Replacing the long-range repulsion in tetravinylethylene by a short-range lower bound

The molecule is C₁₀H₁₂, with the SMILES C=CC(C=C)=C(C=C)C=C. Its 10 carbons, numbered in that order, have one π orbital each, and the nine bonds are 1–2–3–4–5, 6–7–8, 9–10, 3–6 and 6–9. The Hamiltonian is H = −t Σ hᵢⱼ + U Σ nᵢ↑nᵢ↓ + Σ Vᵢⱼ(nᵢ − 1)(nⱼ − 1), where hᵢⱼ = Σσ (c†ᵢσ cⱼσ + h.c.) hops along a bond. Here t = 2.4 eV and U = 11.26 eV. The geometry is idealized as flat, with bonds of 1.4 Å and 120° angles; 1–2–3–6, 6–3–4–5, 2–3–6–7, 3–6–7–8 and 3–6–9–10 are trans. The last sum has each pair of atoms once. At r Å apart, Vᵢⱼ is Ohno's form U/√(1 + (Ur/14.4)²) rounded to 0.01 eV, which at the shortest distances gives 7.59 eV at 1.40 Å, 5.25 eV at 2.425 Å and 4.68 eV at 2.80 Å.

E₀ is the lowest energy of this finite Pariser–Parr–Pople model with 10 π electrons. How much of the repulsion can a short-range model keep, while staying below it as an operator?

Bounds are rounded outwards (lower ones down, upper ones up), and the uniform repulsion W is rounded down. Errors come from the printed numbers.

Up to one-body terms the repulsion is ½Σᵢⱼ Vᵢⱼnᵢnⱼ, with Vᵢᵢ = U. Its rows for inequivalent atoms are:
atom 1: 11.26, 7.59, 5.25, 4.68, 5.25, 3.67, 2.87, 2.31, 3.28, 2.51
atom 2: 7.59, 11.26, 7.59, 5.25, 4.68, 5.25, 3.67, 2.87, 4.68, 3.28
atom 3: 5.25, 7.59, 11.26, 7.59, 5.25, 7.59, 5.25, 3.67, 5.25, 3.67

Put xᵢ = nᵢ − 1, so that Σxᵢ = 0; all eigenvalues below are on such neutral vectors. If V − W is positive semidefinite on them, dropping ½x·(V − W)x can only lower the energy. This is Onsager's argument, and it leaves the repulsion W and a one-body potential. The simpler model's ground state, tried in the full H, also gives an upper bound. A uniform on-site W can be as large as V's least eigenvalue, 1.752 eV, whose charge pattern is (0.09, −0.29, 0.56, −0.29, 0.09, −0.56, 0.29, −0.09, 0.29, −0.09). With W = 1.75 eV, the dropped term's mean in H's numerical ground state is spread over V's eigenvectors as follows.

eigenvalue v | ⟨x²⟩ along it | ½(v − 1.75)⟨x²⟩
1.752 | 0.6652 | 0.001
2.532 | 0.5474 | 0.214
2.872 | 0.6433 | 0.361
3.270 | 0.6179 | 0.470
4.422 | 0.4962 | 0.663
7.938 | 0.0734 | 0.227
8.118 | 0.2845 | 0.906
9.960 | 0.0747 | 0.307
17.346 | 0.0667 | 0.520

A small semidefinite program then chooses, for each of three ranges, a W that is positive semidefinite on neutral vectors and makes that mean nearly least, and V − W ⪰ 0 is checked exactly after rounding. The table has one entry of each symmetry class where some W isn't 0.

atom or pair | V | W on-site | W up to one bond | W up to two bonds
1 | 11.26 | 3.80 | 5.80 | 5.79
2 | 11.26 | 1.87 | 4.99 | 5.45
3 | 11.26 | 1.41 | 4.11 | 6.74
1–2 | 7.59 | 0 | 2.50 | 2.50
2–3 | 7.59 | 0 | 1.29 | 2.85
3–6 | 7.59 | 0 | 1.31 | 3.16
1–3 | 5.25 | 0 | 0 | 1.12
2–4 | 5.25 | 0 | 0 | 0.47
2–6 | 5.25 | 0 | 0 | 0.79

Each interacting model's energy is certified by Barta's inequality in Lieb's cone of spin-reflection-positive states, in about 0.1 s. The best determinant found, which breaks spin symmetry with |n↑ − n↓| up to 0.43, gives −18.545 eV, which is 1.589 eV above the last row's upper bound. Errors are measured from that bound, as shares of this correlation energy.

W | largest eigenvalue of V − W | dropped term's mean in H's state | Σ⟨nᵢ↑nᵢ↓⟩ in the simpler model | E₀ ≥ | E₀ ≤ | lower bound's error
none (Hartree) | 17.35 | 6.703 | 2.50 | −28.620 | −17.984 | 534%
uniform on-site | 15.60 | 3.669 | 2.16 | −24.539 | −19.127 | 277%
on-site | 14.49 | 2.435 | 1.98 | −23.022 | −19.523 | 182%
up to one bond | 9.26 | 1.322 | 1.91 | −21.615 | −19.938 | 93%
up to two bonds | 8.20 | 0.892 | 1.84 | −21.094 | −20.052 | 60%
all of V | 0.00 | 0.000 | 1.73 | −20.135 | −20.134 | –

Cutting V off in the fluctuations x, while keeping the one-body potential, isn't safe. Taking U alone or U and the bonds' Vᵢⱼ as W leaves least eigenvalues of −9.51 and −10.96 eV in V − W, and gives energies of about −11.455 and −23.808 eV, the first of which is above E₀.